One electron on the bare nuclei of CH₄NOP (SMILES NC(=O)P)

The 8 nuclei of CH₄NOP are fixed by this idealized Z-matrix, in bohr and degrees:
N1
C2 N1 2.55
O3 C2 2.3 N1 125
P4 C2 3.45 N1 118 O3 180
H5 N1 1.9 C2 119 O3 0
H6 N1 1.9 C2 121 O3 180
H7 P4 2.65 C2 97 N1 −135
H8 P4 2.65 C2 97 N1 135
One nonrelativistic electron in ℝ³ has H = −½Δ − Σ Zᵢ/rᵢ in atomic units. We enclose the deepest levels of this ion, CH₄NOP³⁹⁺.

Bounds are rounded outwards (lower ones down, upper ones up). Percentages come from the printed numbers.

Near a nucleus Z, the other 7 attract by Φ + U₁ + U₂ + …, where the multipole Uₗ has the angular mean square (Mₗrˡ)²/(2l+1), so M₁ is the field. Its 1s level should be near e = −Z²/2 − Φ. Distances are shown rounded, but all sums use them unrounded.
O3: Φ = 7/4.30 + 6/2.3 + 15/4.94 + 1/4.80 + 1/5.99 + 2×1/5.17 ≈ 8.035, so e ≈ −40.035. The fields, 1.1 from C2, 0.61 from P4, 0.38 from N1, 0.043 from H5 and 3 more, combine to M₁ = 2.04; M₂ = 0.609 and M₃ = 0.223.
P4: Φ = 7/5.16 + 6/3.45 + 8/4.94 + 1/6.93 + 1/5.34 + 2×1/2.65 ≈ 5.801, so e ≈ −118.301. The fields, 0.50 from C2, 0.33 from O3, 0.26 from N1, 0.14 from H7 and 3 more, combine to M₁ = 1.06; M₂ = 0.186 and M₃ = 0.067.

Cutting space into disjoint balls and their exterior, with Neumann conditions, lowers every level. For a nucleus alone in a ball of radius d, the slopes of hydrogen's regular s and p solutions at Zd give floors, in units of Z²: P (d = 1) has its first two levels above −0.501×225 and −0.126×225; O (d = 1) has its first two levels above −0.501×64 and −0.159×64; N (d = 0.7) has no level under −0.508×49; C (d = 0.7) has no level under −0.522×36; H (d = 0.6) has no level under −2.557. In P4's ball the others attract by at most Σ Z/(distance − 1) ≈ 7/4.16 + 6/2.45 + 8/3.94 + 1/5.93 + 1/4.34 + 2×1/1.65, which rounds up to 7.8. The exterior's potential is harmonic, so it is lowest on some ball's surface. For each ball, here are that attraction, the floors under its first two levels, and the floor under the potential on its surface.
ball | others | first | second | surface
N1 | 10.9 | −35.8 | – | −20.9
C2 | 15.4 | −34.2 | – | −24.0
O3 | 11.5 | −43.6 | −21.7 | −19.5
P4 | 7.8 | −120.6 | −36.2 | −22.8
H6 (the worst H) | 12.6 | −15.2 | – | −14.3
So at most 2 levels lie under ρ = −36.2, set by P4's second level, and the ground energy is at least −120.6, against −800 for the united atom. The balls tried give no ρ a full hartree above the 1s levels of C and N, so those aren't enclosed.

With that count, Temple's lower bound lies about σ²/(−36.2 − e) under the energy of a trial function with variance σ². A plain 1s has σ² ≈ M₁²/Z² + 9M₂²/2Z⁴ + 45M₃²/Z⁶. The factor 1 + Σ Uₗ(1/(lZ²) + r/((l+1)Z)), over l ≤ L, cancels those multipoles and gains about 9M₁²/4Z⁴ + 15M₂²/2Z⁶ + 525M₃²/8Z⁸.
O3: σ² ≈ 2.04²/64 + 0.609²/910 + 0.223²/5825 ≈ 0.065, and with every remainder bounded it is at most 0.066, costing 0.066/3.84 = 0.017. Polarizing gains 0.0023 + 1.1×10⁻⁵ + 1.9×10⁻⁷, and leaves σ² ≤ 0.00063, 5.6×10⁻⁵, 4.3×10⁻⁵ for L = 1, 2, 3.
P4: σ² ≈ 1.06²/225 + 0.186²/11250 + 0.067²/253125 ≈ 0.0050, and with every remainder bounded it is at most 0.0051, costing 0.0051/82.1 = 6.2×10⁻⁵. Polarizing gains 5.0×10⁻⁵ + 2.3×10⁻⁸ + 1.1×10⁻¹⁰, and leaves σ² ≤ 3.4×10⁻⁶, 3.8×10⁻⁸, 1.9×10⁻⁸ for L = 1, 2, 3.

Lehmann's method treats the 2 functions together: if (H−λ)(H−ρ) is negative on the span of m of them, m levels lie between λ and ρ. Terms between sites are bounded by Cauchy–Schwarz. This and Ritz's upper bounds take 0.2 s of interval arithmetic. The table has each level's enclosure without polarization, its widths before rounding as L grows, and the best enclosure.
level | near | L=0 | widths at L=1, 2, 3 | best | width/Φ
1 | P4 | [−118.300615, −118.300553] | 4×10⁻⁸, 4×10⁻¹⁰, 2×10⁻¹⁰ | [−118.300603830, −118.300603829] | 2×10⁻⁸%
2 | O3 | [−40.052, −40.034] | 0.0002, 1×10⁻⁵, 1×10⁻⁵ | [−40.037037, −40.037026] | 0.0001%

To more digits O3's e is in [−40.0347115, −40.0347114], so level 2 lies between 0.00231 and 0.00233 below it. The balls' −120.6 was 1.9% too low.